Building the Kantorovich potential of three electrons on 6 sites of a body-centred cubic lattice

A finite lattice model has three electrons, at most one per site. With coordinates in units of 1/√3, the sites are A (0,0,0), B (0,2,2), C (1,3,3), D (0,2,4), E (2,2,4), F (1,3,5). The Coulomb pair energy 120/r is rounded to w = 120, 104, 73, 63, 48, 46, 42, 35 at squared distances r² = 1, 4/3, 8/3, 11/3, 19/3, 20/3, 8, 35/3. The mean occupations are ρ = A 0.5, B 0.5, C 0.6, D 0.6, E 0.4, F 0.4. A plan is a mixture of configurations (lists of occupied sites) with these means, and V is the least mean repulsion of any plan. No quantum state with these occupations has less.

The pair energies are
   B   C   D   E   F
A 73  48  46  42  35
B    120 104  73  63
C        120 120 104
D            104 120
E                120

Given any potential u on the sites, call a configuration's repulsion minus its sum of u its net energy. If c is the lowest of the 20 net energies, averaging gives V ≥ c + Σ u_i ρ_i. Start from the Hartree potential Σ_{j≠i} w_ij ρ_j, rounded: u = A 124, B 225, C 246, D 237, E 240, F 231. The lowest is BEF, with c = 256 − 225 − 240 − 231 = −440, so V ≥ −440 + 652.7 = 212.7.

If every lowest configuration has at most k electrons in a set S, but ρ(S) > k, raising u on S by δ gains δ(ρ(S) − k), until a fuller configuration ties. Each step scans many sets for an S with a large gain. It lists the configurations that are lowest, then one that ties with them soonest and its present net energy.
1. S = CD has ρ = 1.2 but gets none from BEF. BDE has 1 there, at 281 − 225 − 237 − 240 = −421, so δ = 19. Now u = (124, 225, 265, 256, 240, 231), c = −440, V ≥ 235.5.
2. S = C has ρ = 0.6 but gets none from BDE, BEF. BCF has 1 there, at 287 − 225 − 265 − 231 = −434, so δ = 6. Now u = (124, 225, 271, 256, 240, 231), c = −440, V ≥ 239.1.
3. S = ACD has ρ = 1.7 but gets at most 1 from BCF, BDE, BEF. ACF has 2 there, at 187 − 124 − 271 − 231 = −439, so δ = 1. Now u = (125, 225, 272, 257, 240, 231), c = −441, V ≥ 239.8.
4. S = CD has ρ = 1.2 but gets 1 from ACF, BCF, BDE. ACD has 2 there, at 214 − 125 − 272 − 257 = −440, so δ = 1. Now u = (125, 225, 273, 258, 240, 231), c = −442, V ≥ 240.

The lowest configurations can now be mixed into ρ, and such a plan attains the bound:
probability | configuration | repulsion | sum of u
0.4 | BDE | 104 + 73 + 104 = 281 | 723
0.3 | ACF | 48 + 35 + 104 = 187 | 629
0.2 | ACD | 48 + 46 + 120 = 214 | 656
0.1 | BCF | 120 + 63 + 104 = 287 | 729
Hence V = 0.4·281 + 0.3·187 + 0.2·214 + 0.1·287 = 240, which is 86.17 below the mean field, Σ_{i<j} w_ij ρ_i ρ_j = 326.17. Relative to that 86.17, the gap was 32% initially, 5.2% after step 1, 1.0% after step 2 and 0.23% after step 3.